The equation of state of the extended Hubbard model on the two-leg ladder

Spin-½ electrons move on an infinite one-dimensional lattice with sites A and B in each cell. Each cell's bonds, with the far end's cell offset in brackets, are of two types:
  α (legs): A–A(1), B–B(1), with t = 1, V = 2
  β (rungs): A–B, with t = 0.7, V = 1.4
Each site has three bonds.

  H = Σ_bonds [−t T_ij + V n_i n_j] + Σ_sites U d_i,

with T_ij = Σ_σ (c†_iσ c_jσ + h.c.), n_i = n_i↑ + n_i↓ and d_i = n_i↑ n_i↓. Here U = 2. Let e(n) be the ground-state energy per site at n electrons per site. What do bounds on it prove about the chemical potential, the charge gap at n = 1 and phase separation?

Bounds are rounded outwards (lower ones down, upper ones up), and the lines' intercepts down; a tiny safety margin can shift even round values. Percentages come from the printed numbers.

Lower bounds come from Anderson's argument. In a symmetry-averaged state equivalent terms have equal means, so one cell of H − μ Σ n_i has the same mean as any cluster operator h with the same total coefficient for each type of term. That mean is at least the lowest level of h over all particle numbers. All sites are equivalent. The coefficients are optimized on the sites A0 A1 B1 A2, and then on A0 B0 A1 B1 A2 B2 A3 B3, there with T_ij and S_i·S_j allowed on further pairs (S_i the spin at i), in 4 s a point. Sites are named by position, so B1 is site B of cell 1. Upper bounds are from matrix-product states of bond dimension up to 56. The gap between the two is given relative to the energy that the upper bound gains over uncorrelated sites, filled at random so as to minimize just the on-site terms.

At n = 1, with sites numbered from 1 as listed, the coefficients on four sites, at μ = 6.4, round to
  h = −2(T_12 + T_24)/2 − 0.7 T_23 + 5.27(d_1 + d_4)/2 − 3.1 d_2 + 1.83 d_3 + 4(n_1 n_2 + n_2 n_4)/2 + 1.4 n_2 n_3 − 6.63(n_1 + n_4)/2 − 3.85 n_2 − 2.32 n_3.
With 0, 1, 2, … electrons the lowest levels are about 0.00, −5.13, −11.664, −11.48, −11.665, −11.48, −11.665, −5.13, 0.00. The proved minimum gives e ≥ [−11.6649 + 6.4 × 2]/2 ≥ 0.567.

The table's other lower bounds, including all those on 8 sites, come from separate certificates that are not shown. Unless stated otherwise, what follows uses the better lower bound in each row. Each certificate holds at every density, as a line of slope μ below e(n).
n | lower bound, 4 sites | lower bound, 8 sites | upper bound | uncorrelated sites | gap | the better bound's line
1/4 | −0.676 | −0.586 | −0.527 | 0.169 | 8.5% | −0.19 − 1.586n
1/2 | −0.890 | −0.582 | −0.491 | 0.675 | 7.8% | −1.101 + 1.037n
3/4 | −0.446 | −0.137 | −0.012 | 1.519 | 8.2% | −2.059 + 2.562n
1 | 0.567 | 0.646 | 0.658 | 2.700 | 0.59% | −5.813 + 6.459n
5/4 | 2.754 | 3.063 | 3.188 | 4.719 | 8.2% | −9.74 + 10.242n
3/2 | 5.510 | 5.818 | 5.909 | 7.075 | 7.8% | −11.89 + 11.805n
7/4 | 8.924 | 9.014 | 9.073 | 9.769 | 8.5% | −16.493 + 14.575n
Exactly, e(0) = 0 and e(2) = 12.8.

Since e is convex, its slopes on either side of n lie between those of any chords to a lower and a higher density. The best chords give:
  n = 1/4: μ ≥ (−0.586 − 0)/0.25 ≥ −2.35 and μ ≤ (−0.491 + 0.586)/0.25 ≤ 0.38
  n = 1/2: μ ≥ (−0.582 + 0.527)/0.25 ≥ −0.22 and μ ≤ (−0.012 + 0.582)/0.25 ≤ 2.28
  n = 3/4: μ ≥ (−0.137 + 0.491)/0.25 ≥ 1.41 and μ ≤ (0.658 + 0.137)/0.25 ≤ 3.18
  n = 1: μ ≥ (0.646 + 0.012)/0.25 ≥ 2.63 and μ ≤ (3.188 − 0.646)/0.25 ≤ 10.17
  n = 5/4: μ ≥ (3.063 − 0.658)/0.25 ≥ 9.62 and μ ≤ (5.909 − 3.063)/0.25 ≤ 11.39
  n = 3/2: μ ≥ (5.818 − 3.188)/0.25 ≥ 10.52 and μ ≤ (9.073 − 5.818)/0.25 ≤ 13.02
  n = 7/4: μ ≥ (9.014 − 5.909)/0.25 ≥ 12.42 and μ ≤ (12.8 − 9.014)/0.25 ≤ 15.15
The charge gap at n = 1, the jump of the slope, is at most 10.17 − 2.63 = 7.54. Chords cannot show that it is positive.

If two densities coexist, e is linear between them. That rules out these pairs, and any that enclose them:
  0 and 1/2: mixed with weights 1/2 and 1/2, they have energy at least −0.291, but e(1/4) ≤ −0.527;
  1/4 and 3/4: mixed with weights 1/2 and 1/2, they have energy at least −0.362, but e(1/2) ≤ −0.491;
  1/2 and 1: mixed with weights 1/2 and 1/2, they have energy at least 0.032, but e(3/4) ≤ −0.012;
  3/4 and 5/4: mixed with weights 1/2 and 1/2, they have energy at least 1.463, but e(1) ≤ 0.658;
  1 and 3/2: mixed with weights 1/2 and 1/2, they have energy at least 3.232, but e(5/4) ≤ 3.188;
  5/4 and 7/4: mixed with weights 1/2 and 1/2, they have energy at least 6.038, but e(3/2) ≤ 5.909;
  3/2 and 2: mixed with weights 1/2 and 1/2, they have energy at least 9.309, but e(7/4) ≤ 9.073.

At a given μ the density minimizes e − μn. A line a + sn and a trial value Φ of e − μn then require a + (s − μ)n ≤ Φ.
  At μ = 1.5 the state with n = 1/2 reaches −1.241, so n ≥ (−1.241 + 0.190)/(−1.586 − 1.5) ≥ 0.34 and n ≤ (−1.241 + 2.059)/(2.562 − 1.5) ≤ 0.78.
  At μ = 5 the state with n = 1 reaches −4.342, so n ≥ (−4.342 + 2.059)/(2.562 − 5) ≥ 0.93 and n ≤ (−4.342 + 5.813)/(6.459 − 5) ≤ 1.01.
  At μ = 8 the state with n = 1 reaches −7.342, so n ≥ (−7.342 + 5.813)/(6.459 − 8) ≥ 0.99 and n ≤ (−7.342 + 9.740)/(10.242 − 8) ≤ 1.07.
  At μ = 11.5 the state with n = 3/2 reaches −11.341, so n ≥ (−11.341 + 9.740)/(10.242 − 11.5) ≥ 1.27 and n ≤ (−11.341 + 16.493)/(14.575 − 11.5) ≤ 1.68.